Ground state of a quantum tree with five Dirichlet ends

The wires are AB, AC, BD, CE, AO, BO, CO, EO, EO of length 1. On each, the Hamiltonian is −d²/dx². At an end marked O, ψ = 0. At the vertices A to E, ψ is continuous and its outgoing slopes add up to zero. Bound the lowest level λ₁.

Bounds are rounded outwards (lower ones down, upper ones up), and the tabulated energies are rounded up. Gaps come from the printed bounds.

The total length is 9, and cutting BD would isolate a part from O, so rearrangement onto an interval with one free end gives λ₁ ≥ π²/324 ≥ 0.0304.

The torsion function w solves −w″ = 1. Its vertex values, named after the vertices, obey Σ(own − neighbour's)/ℓ = Σℓ/2, summed over a vertex's wires, of lengths ℓ:

6A − 2B − 2C = 3
−2A + 6B − 2D = 3
−2A + 6C − 2E = 3
−2B + 2D = 1
−2C + 6E = 3

So (A, B, C, D, E) = (52, 60, 45, 77, 32)/34.

wire | ℓ | w, with x from the first end | maximum | ∫w | ∫w²
AB | 1 | 26/17 + 25x/34 − x²/2 | 1.800 at x = 25/34 | 1.730 | 3.0003
AC | 1 | 26/17 + 5x/17 − x²/2 | 1.573 at x = 5/17 | 1.510 | 2.2844
BD | 1 | 30/17 + x − x²/2 | 77/34 at D | 2.098 | 4.4240
CE | 1 | 45/34 + 2x/17 − x²/2 | 1.330 at x = 2/17 | 1.216 | 1.4915
AO | 1 | 26/17 − 35x/34 − x²/2 | 26/17 at A | 0.848 | 0.9155
BO | 1 | 30/17 − 43x/34 − x²/2 | 30/17 at B | 0.966 | 1.1935
CO | 1 | 45/34 − 14x/17 − x²/2 | 45/34 at C | 0.745 | 0.7025
EO | 1 | 16/17 − 15x/34 − x²/2 | 16/17 at E | 0.554 | 0.3820
EO | 1 | 16/17 − 15x/34 − x²/2 | 16/17 at E | 0.554 | 0.3820

For a positive function, the least value of −w″/w is a lower bound (Barta), so λ₁ ≥ 1/max w ≥ 0.4415. As a trial state, w gives λ₁ ≤ ∫w/∫w² ≈ 10.221/14.776, at most 0.6918.

Grounding one more vertex (ψ = 0 there) gives a lowest level of at most λ₂. The new torsion function peaks at 3/2 for A, 1.112 for B, 2 for C, 53/40 for D and 57/26 for E. With B grounded it has A = 6/7, C = 15/14, D = 1/2, E = 6/7 and peaks on AC and on CE, so Barta gives λ₂ ≥ 0.899.

With more digits, the energy of w is 10.220588/14.775692 ≈ 0.691716, and its variance is 9/14.775692 − 0.691716² ≈ 0.13064. Temple's bound is 0.691716 − 0.13064/(0.899 − 0.691716), so λ₁ ≥ 0.0614, no better than Barta's 0.4415. Each further step solves −v″ = w and replaces w by v. The table gives its energy and variance, and Temple's bound both with λ₂ ≥ 0.899 and with λ₂ ≥ 1.29, which an exact count of levels proves.

step | upper | variance | lower, with 0.899 | with 1.29 | smaller gap/upper | time so far
1 | 0.69172 | 0.13064 | 0.0614 | 0.4733 | 32% | <1 ms
2 | 0.6448 | 0.00891 | 0.6097 | 0.6309 | 2.2% | 1 ms
3 | 0.6350 | 0.00204 | 0.6272 | 0.6318 | 0.50% | 2 ms
4 | 0.632646 | 0.000484 | 0.63082 | 0.63190 | 0.12% | 4 ms

With the bound on λ₂ at 2.04 times the last energy, this converges slowly. On a wire of length ℓ, a solution of energy k² is fixed by its end values, which allows an exact count. The number of levels below k² is Σ⌊kℓ/π⌋ plus the number of negative Gaussian pivots of the vertex matrix with diagonal Σ cot kℓ and off-diagonals −1/sin kℓ.

Here every kℓ is below π, so only the pivots count.

k | pivots, A to E | count
0.7949 | 2.94, 2.28, 2.08, 0.038, 0.0055 | 0
0.795 | 2.94, 2.28, 2.08, 0.038, −0.013 | 1

The count alone gives 0.63186 ≤ λ₁ ≤ 0.63203. The iteration's best lower bound is sharper, so in all 0.63190 ≤ λ₁ ≤ 0.63203.